An infinite checkerboard sheet of HgO, with a cell of 5.7 bohr and model ions

The sheet has two perpendicular axes of 5.7 bohr, and each cell holds Hg at (0, 0, 0) and O at (1/2, 1/2, 0), given as two fractions of those axes and a height z in bohr. The atoms are clamped model ions, with Z = 2, r_c = 1 for Hg, and Z = 6, r_c = 0.55 for O. They repel as point charges, and attract an electron by −Z[erf(2r/r_c + 2) + erf(2r/r_c − 2)]/2r. Electrons, N = 8 per cell, move in all of three-dimensional space with kinetic energy p²/2 and repulsion 1/r (atomic units). Bound the ground-state energy per cell, e, in the limit of large periodic supercells. Then do the same for a second geometry (flat honeycomb sheet), with N = 8. That sheet has two axes of 6.7 bohr at 120°, and each cell holds Hg at (1/3, 2/3, 0) and O at (2/3, 1/3, 0), given as two fractions of those axes and a height z in bohr.

Bounds are rounded outwards (lower ones down, upper ones up). Gaps, percentages and bounds on energy differences come from the printed numbers.

From below. Replace the repulsion by erf(r/s)/r with s = 1.2, which is smaller and has a positive Fourier transform. Its energy then lies above its tangent at any reference charge (Onsager). Neutralize each ion by Gaussian clouds ∝ exp(−r²/w²), with the charges Hg 2 (w = 2.5); O 6 (w = 1.3). The electrons become independent, and a cloud of charge q adds q erf(r/√(w² + s²))/r to its ion's potential, which makes it short-ranged:

r | 0.4 | 0.7 | 1 | 2 | 3
Hg | 0.58 | 0.23 | −0.22 | −0.31 | −0.084
O | 0.46 | −3.0 | −2.5 | −0.33 | −0.033

The constants per cell are −N/(s√π) = −3.761 for the electrons' self-energy, −9.856 for the clouds', and 0.795 from the leftover repulsions Σqq′ erfc(d/√(w² + w′² + s²))/d between sites at distance d. They come from these pairs, at unrounded d:

pair | d | number per cell | energy
Hg–O | 4.031 | 4 | 0.747
Hg–Hg | 5.700 | 2 | 0.043
O–O | 5.700 | 2 | 0.003
Hg–Hg | 8.061 | 2 | 0.002
others | – | – | 0.0004

Neumann walls can only lower the levels, so cut space at a centred slab of thickness 12. Outside it the potential exceeds −0.00079, so nothing there lies below the Fermi level, −0.108. Each screened ion's potential is negative from the walls on, so adding its mirror images lowers the potential inside and makes it periodic. Those bands are certified with 4249 cosine and plane waves, where a Schur complement for the others costs 0.0020, and on 64 k-points, where concavity in k costs 0.038. With both allowances they sum to at least −3.260, and the occupied ones, with all but the farthest waves' part of that complement, are:

band | parity | near k = 0 | sampled range | electrons | energy
1 | even in z | −1.055 | −1.055 to −1.040 | 2 | −2.095
2 | even in z | −0.160 | −0.296 to −0.160 | 2 | −0.508
3 | even in z | −0.139 | −0.246 to −0.120 | 2 | −0.336
4 | odd in z | −0.178 | −0.178 to −0.108 | 2 | −0.282
The energies total −3.221. Concavity, the farthest waves and rounding take off another 0.039.

From above. Take Bloch orbitals that vanish on the walls (4064 waves, periodic parts frozen around each of 16 k-points). Confining the electric field to the slab can only raise its energy (Thomson), which bounds the electrostatics by an Ewald sum over mirror images, whose cores only repel. The freezing damps exchange at separation r by no more than a factor 1 − (r/12)², and what lies beyond is negative and dropped.

trial state | kinetic | ions and Hartree ≤ | exchange ≤ | e ≤ | time
unpolarized | 5.589 | −15.921 | −2.723 | −13.05 | 8 s

The lower bound depends on the clouds as follows, each with its own s. The sums list the three constants in the order above, and gaps are relative to the trial state's exchange energy.

clouds | s | constants + bands | e ≥ | gap to −13.05, over 2.723 | time
points (w = 0) | 1.8 | −2.508 − 12.538 + 0.018 − 2.616 | −17.65 | 169% | 15 s
Hg 2 (w = 2.5); O 6 (w = 1.3) | 1.2 | −3.761 − 9.856 + 0.795 − 3.260 | −16.09 | 112% | 16 s

At fixed clouds, s trades two losses, measured here in the best trial state: the dropped repulsion erfc(r/s)/r, mirror images included, and the energy of the density's fluctuations about its mean.

s | dropped repulsion | fluctuations | constants + bands | e ≥
0.54 | 0.232 | 5.83 | −8.358 − 11.231 + 0.595 − 1.062 | −20.06
0.84 | 0.566 | 3.06 | −5.373 − 10.669 + 0.666 − 1.671 | −17.05
1.2 | 1.14 | 1.71 | −3.761 − 9.856 + 0.795 − 3.260 | −16.09
1.5 | 1.72 | 1.16 | −3.009 − 9.148 + 0.946 − 5.149 | −16.36
1.8 | 2.36 | 0.830 | −2.508 − 8.463 + 1.138 − 7.172 | −17.01

The walls can also be moved in. The spreads are the electrons' uncertified rms z.

slab | potential outside ≥ | e ≥ (Neumann) | spread | e ≤ (Dirichlet) | spread
7 | −0.054 | −16.15 | 1.15 | −12.95 | 1.06
10 | −0.0047 | −16.09 | 1.13 | −13.04 | 1.16
12 | −0.00079 | −16.09 | 1.12 | −13.05 | 1.19

So −16.09 ≤ e ≤ −13.05, a gap of 0.380 per electron. Per cell it is 112% of the trial exchange energy and 23% of the upper bound's size. Narrowing the slab to 7 costs 0.06 below and 0.10 above. At s = 1.2 the two losses make up 37.5% and 56.3% of the gap, and the band sum's allowances 1.3%, which leaves 4.9% for the rest.

The second sheet. With s = 1.2 and the clouds Hg 1 (w = 2.6) + 1 (w = 2.5); O 3.4 (w = 1.3) + 2.6 (w = 1.2), the pair terms include 0.710 from 3 Hg–O at 3.868, 0.023 from 3 Hg–Hg at 6.700 and 0.002 from 3 Hg–O at 7.736. In a slab of 12, the floor outside is −0.00092 and the bands fill to −0.0974:

band | parity | near k = 0 | sampled range | electrons | energy
1 | even in z | −1.005 | −1.005 to −1.000 | 2 | −2.003
2 | even in z | −0.118 | −0.239 to −0.118 | 2 | −0.424
3 | even in z | −0.118 | −0.183 to −0.118 | 2 | −0.296
4 | odd in z | −0.142 | −0.142 to −0.097 | 2 | −0.226
The energies total −2.949. Concavity, the farthest waves and rounding take off another 0.025.

trial state | kinetic | ions and Hartree ≤ | exchange ≤ | e ≤ | time
unpolarized | 5.577 | −15.928 | −2.728 | −13.07 | 8 s

clouds | s | constants + bands | e ≥ | gap to −13.07, over 2.728 | time
points (w = 0) | 1.8 | −2.508 − 12.538 + 0.022 − 2.607 | −17.64 | 168% | 18 s
Hg 2 (w = 2.6); O 6 (w = 1.3) | 1.2 | −3.761 − 9.835 + 0.791 − 3.265 | −16.07 | 110% | 19 s
Hg 1 (w = 2.6) + 1 (w = 2.5); O 3.4 (w = 1.3) + 2.6 (w = 1.2) | 1.2 | −3.761 − 10.066 + 0.735 − 2.974 | −16.07 | 110% | 19 s

s | dropped repulsion | fluctuations | constants + bands | e ≥
0.54 | 0.232 | 5.83 | −8.358 − 11.557 + 0.565 − 0.910 | −20.26
0.84 | 0.565 | 3.06 | −5.373 − 10.944 + 0.625 − 1.480 | −17.18
1.2 | 1.13 | 1.71 | −3.761 − 10.066 + 0.735 − 2.974 | −16.07
1.5 | 1.69 | 1.15 | −3.009 − 9.311 + 0.858 − 4.843 | −16.31
1.8 | 2.30 | 0.826 | −2.508 − 8.589 + 1.011 − 6.849 | −16.94

slab | potential outside ≥ | e ≥ (Neumann) | spread | e ≤ (Dirichlet) | spread
7 | −0.055 | −16.14 | 1.19 | −12.98 | 1.06
10 | −0.0052 | −16.08 | 1.19 | −13.07 | 1.16
12 | −0.00092 | −16.07 | 1.18 | −13.07 | 1.19

So −16.07 ≤ e ≤ −13.07, a gap of 0.375 per electron. Per formula unit, the second energy minus the first lies between −3.02 and 3.02, though the upper bounds alone differ by −0.02.